Two-electron density-matrix bounds for BeOH, (7e, 8o)

The model geometry is linear, with these bond lengths in Å: Be–O 1.40; O–H 0.95. H is the Coulomb Hamiltonian of 7 electrons in the 8 natural orbitals of a ²A₁ CASSCF/cc-pVDZ solution, with 3 inner orbitals (3 a₁) kept full. This finite model is defined by its integrals in double precision, and its lower bounds say nothing about the continuum.

Orbitals (C2v labels; main atomic weights; outer means beyond the valence shells):
1 (b₁), 2 (b₂): O 2pπ
3 (a₁): σ(O–H); O 2p 64%, H 1s 28%
4 (a₁): σ on Be; Be 2s 76%, Be 2p 21%
5 (b₁), 6 (b₂): partly outer O pπ
7 (a₁): σ*(O–H); H 1s 61%, O 2p 21%
8 (a₁): outer σ

The determinant Φ with occupations |22210000⟩ and unpaired spins up lies at −90.1003 hartree. E is H's lowest doublet eigenvalue, in millihartree (mEh) from there, and −E will be called the correlation energy. How closely does each positivity condition bound E, and what does it forbid?

Energy bounds are rounded outwards (lower ones down, upper ones up). The gaps and percentages that follow come from the printed numbers, and are rounded down where marked ≥.

⟨H⟩ is linear in the one- and two-electron density matrices (the moments), so its minimum under conditions that every state obeys is a lower bound, here certified in interval arithmetic. The minimizing moments are called the optimum. With annihilators a, occupations n = a†a and their total N, ⟨B†B⟩ ≥ 0 for any linear combination B of monomials aa (D), a†a† (Q) or a†a (G). For aaa (T1) or a†aa (T2), the three-electron terms cancel in ⟨B†B + BB†⟩ ≥ 0. With S_z = S = 1/2, the sum rules are ⟨X(N↑ − 4)⟩ = ⟨X(N↓ − 3)⟩ = ⟨XS₊⟩ = 0 for X = 1 or a†a. They fix 6 ↑↑, 12 ↑↓ and 3 ↓↓ electron pairs, and 6, 20 and 10 hole pairs. The 876 distinct moments fill blocks of these sizes.
operators | A₁ | A₂ | B₁ | B₂
D, Q, ΔS_z = 0 | 24 | 8 | 16 | 16
D, Q, ΔS_z = ±1 | 8 | 4 | 8 | 8
G, ΔS_z = 0 | 48 | 16 | 32 | 32
G, ΔS_z = ±1 | 24 | 8 | 16 | 16
T1, ΔS_z = ±1/2 | 64 | 48 | 56 | 56
T1, ΔS_z = ±3/2 | 12 | 16 | 14 | 14
T2, ΔS_z = ±1/2 | 224 | 144 | 184 | 184
T2, ΔS_z = ±3/2 | 64 | 48 | 56 | 56

H couples Φ by V = 246 mEh to a function with occupations |11211100⟩ that lies Δ = 2196 above it, so those two alone reach about Δ/2 − √(V² + Δ²/4) = −27. Full CI (616 ²A₁ functions) gives a state Ψ with the leading weights |22210000⟩ 0.966, |11211100⟩ 0.0073, |22010020⟩ 0.0058, |02212000⟩ 0.0045, |20210200⟩ 0.0045, |12111010⟩ 0.0043 and occupations 1.977, 1.977, 1.975, 1.000, 0.022, 0.022, 0.022, 0.004. Ψ proves E ≤ −96.411 and is numerically exact, so a lower bound's gap to that is its own slack. Among cheaper upper bounds, CISD (79 functions) gives −92.9, CISDT (258 functions) gives −93.1 and CISDTQ (478 functions) gives −96.376, with excitations counted by orbital occupations.

In the ladder, Pauli caps each spin orbital at one electron. An eigenvalue is the least value of a condition's mean square over B with coefficients of norm 1, and the last column has those below −10⁻⁵ of the next two conditions, at each optimum.
conditions | E ≥ | gap | gap over −E | seconds | eigenvalues
D | −2647 | 2550.589 | 2646% | 0.5 | Q −2.5, G −8.9
D+Pauli | −1739 | 1642.589 | 1704% | 0.4 | Q −1.0, G −2.8
DQ | −589 | 492.589 | 511% | 0.4 | G −0.94, T1 −0.21
DG | −104.23 | 7.819 | 8.1% | 0.7 | Q −0.016, T1 −0.015
DQG | −101.05 | 4.639 | 4.8% | 1.1 | T1 −0.0022, T2 −0.0036
DQG+T1 | −98.71 | 2.299 | 2.4% | 1.9 | T2 −0.0011
DQG+T2 | −96.635 | 0.224 | 0.23% | 12 | –
DQG+T1+T2 | −96.635 | 0.224 | 0.23% | 12 | –

D alone lets orbital 4 [σ on Be] hold 3.50 electrons, and Pauli closes 36% of the D gap.

The D+Pauli optimum violates Q, for example on orbital 4 [σ on Be]. For B = a†₄↑a†₄↓, B†B = (1−n₄↑)(1−n₄↓) = 1 − n₄↑ − n₄↓ + n₄↑n₄↓ has the rounded mean 0.000 in Ψ, but −0.994 in that optimum. In all, Q closes 70% of the D+Pauli gap. Imposing this inequality alone gives E ≥ −1433, or 27% of the gain from Q.

The DQ optimum violates G, for example on orbitals 4 [σ on Be] and 7 [σ*(O–H)]. For B = a†₄↑a₇↓, B†B = (1−n₄↑)n₇↓ = n₇↓ − n₄↑n₇↓ has the rounded mean 0.000 in Ψ, but −0.060 in that optimum. In all, G closes 99.1% of the DQ gap. Imposing this inequality alone gives E ≥ −586, or 0.6% of the gain from G. All of G on these 2 orbitals gives E ≥ −585, or 0.8% of that gain.

The DG optimum violates Q, for example on orbitals 1 [O 2pπ], 3 [σ(O–H)] and 7 [σ*(O–H)]. Take B₁ = a†₇↑a†₇↓, B₂ = a†₃↑a†₃↓ and B₃ = a†₁↑a†₁↓.
rounded mean of | Ψ | DG
B₁†B₁ = (1−n₇↑)(1−n₇↓) = 1 − n₇↑ − n₇↓ + n₇↑n₇↓ | 0.9845 | 0.9855
B₂†B₂ = (1−n₃↑)(1−n₃↓) = 1 − n₃↑ − n₃↓ + n₃↑n₃↓ | 0.0074 | 0.0069
B₃†B₃ = (1−n₁↑)(1−n₁↓) = 1 − n₁↑ − n₁↓ + n₁↑n₁↓ | 0.0051 | 0.0047
B₁†B₂ = a₇↓a₇↑a†₃↑a†₃↓ = a†₃↑a†₃↓a₇↓a₇↑ | −0.0771 | −0.0855
B₁†B₃ = a₇↓a₇↑a†₁↑a†₁↓ = a†₁↑a†₁↓a₇↓a₇↑ | −0.0107 | −0.0220
B₂†B₃ = a₃↓a₃↑a†₁↑a†₁↓ = a†₁↑a†₁↓a₃↓a₃↑ | 0.0017 | −0.0016
For B = B₁ + 8B₂ + 4B₃, the last column gives ⟨B†B⟩ = 0.9855 + 64×0.0069 + 16×0.0047 − 16×0.0855 − 8×0.0220 − 64×0.0016 = −0.1441, against 0.3293 in Ψ. In all, Q closes 41% of the DG gap. Imposing this 3×3 block alone gives E ≥ −104.06, or 5.3% of the gain from Q. All of Q on these 3 orbitals gives E ≥ −104.06, or 5.3% of that gain.

The DQG optimum violates T1, for example on orbitals 3 [σ(O–H)], 7 [σ*(O–H)] and 8 [outer σ]. For B = a₈↑a₇↑a₃↑ (braces are anticommutators), {B†, B} = n₃↑n₇↑n₈↑ + (1−n₃↑)(1−n₇↑)(1−n₈↑) = 1 − n₃↑ − n₇↑ − n₈↑ + n₃↑n₇↑ + n₃↑n₈↑ + n₇↑n₈↑ has the mean 0.0004 in Ψ, but −0.0005 in that optimum. In all, T1 closes 50% of the DQG gap. Imposing this inequality alone gives E ≥ −100.99, or 2.6% of the gain from T1. All of T1 on these 3 orbitals gives E ≥ −100.58, or 20% of that gain.

The DQG optimum violates T2, for example on orbitals 1, 2 [O 2pπ], 4 [σ on Be] and 5, 6 [partly outer O pπ]. Take B₁ = a†₅↓a₄↑a₂↑ and B₂ = a†₁↓a₆↑a₄↑.
rounded mean of | Ψ | DQG
{B₁†, B₁} = n₂↑n₄↑(1−n₅↓) + (1−n₂↑)(1−n₄↑)n₅↓ = n₅↓ + n₂↑n₄↑ − n₂↑n₅↓ − n₄↑n₅↓ | 0.9800 | 0.9791
{B₂†, B₂} = (1−n₁↓)n₄↑n₆↑ + n₁↓(1−n₄↑)(1−n₆↑) | 0.0027 | 0.0020
{B₁†, B₂} = [n₄↑ + (1−n₄↑)]a†₁↓a†₂↑a₆↑a₅↓ = a†₁↓a†₂↑a₆↑a₅↓ | 0.0483 | 0.0517
In the last column the cross term's size exceeds the Cauchy–Schwarz limit √(0.9791×0.0020) = 0.0443. For B = B₁ − 15B₂, ⟨B†B + BB†⟩ = 0.9791 + 225×0.0020 − 30×0.0517 = −0.1219, against 0.1385 in Ψ. In all, T2 closes 95% of the DQG gap. Imposing this 2×2 block alone gains next to nothing. All of T2 on these 5 orbitals gives E ≥ −100.90, or 3.4% of the gain from T2.

The DQG+T1 optimum violates T2, for example on orbitals 3 [σ(O–H)], 7 [σ*(O–H)] and 8 [outer σ]. Take B₁ = a†₃↓a₈↑a₃↑ and B₂ = a†₈↓a₈↑a₇↑.
rounded mean of | Ψ | DQG+T1
{B₁†, B₁} = n₃↑(1−n₃↓)n₈↑ + (1−n₃↑)n₃↓(1−n₈↑) = n₃↓ − n₃↑n₃↓ + n₃↑n₈↑ − n₃↓n₈↑ | 0.00445 | 0.00394
{B₂†, B₂} = n₇↑n₈↑(1−n₈↓) + (1−n₇↑)(1−n₈↑)n₈↓ | 0.00043 | 0.00014
{B₁†, B₂} = [n₈↑ + (1−n₈↑)]a†₃↑a†₈↓a₇↑a₃↓ = a†₃↑a†₈↓a₇↑a₃↓ | −0.00128 | −0.00134
In the last column the cross term's size exceeds the Cauchy–Schwarz limit √(0.00394×0.00014) = 0.00074. For B = B₁ + 3B₂, ⟨B†B + BB†⟩ = 0.00394 + 9×0.00014 − 6×0.00134 = −0.00284, against 0.00064 in Ψ. In all, T2 closes 90% of the DQG+T1 gap. Imposing this 2×2 block alone gives E ≥ −98.68, or 1.4% of the gain from T2. All of T2 on these 3 orbitals gives E ≥ −98.43, or 13% of that gain.

The optima's moments, here and above, are uncertified. In this selection, n with no arrow counts both spins, and S is an orbital's spin.
rounded mean of | Ψ | DQG+T1+T2 | DQG+T1 | DQG | DQ
n₁, n₂ | 1.977 | 1.977 | 1.975 | 1.974 | 1.780
n₃ | 1.975 | 1.975 | 1.975 | 1.975 | 1.828
n₄ | 1.000 | 1.000 | 1.000 | 0.999 | 1.003
n₅, n₆ | 0.022 | 0.022 | 0.023 | 0.024 | 0.161
n₇ | 0.022 | 0.022 | 0.023 | 0.024 | 0.228
n₈ | 0.004 | 0.004 | 0.004 | 0.005 | 0.060
a†₇↑a†₇↓a₃↓a₃↑ | −0.077 | −0.077 | −0.080 | −0.084 | −0.211
a†₅↑a†₅↓a₁↓a₁↑ | −0.068 | −0.068 | −0.071 | −0.072 | −0.270
a†₈↑a†₈↓a₃↓a₃↑ | −0.032 | −0.032 | −0.035 | −0.039 | −0.135
S₁·S₅ | −0.008 | −0.008 | −0.009 | −0.008 | −0.001
S₃·S₇ | −0.006 | −0.006 | −0.006 | −0.005 | 0.001

So −96.635 ≤ E ≤ −96.411. CISD provably holds at least 92.9/101.05 ≥ 91.9% of the correlation energy by DQG, and 92.9/96.635 ≥ 96.1% by DQG+T1+T2.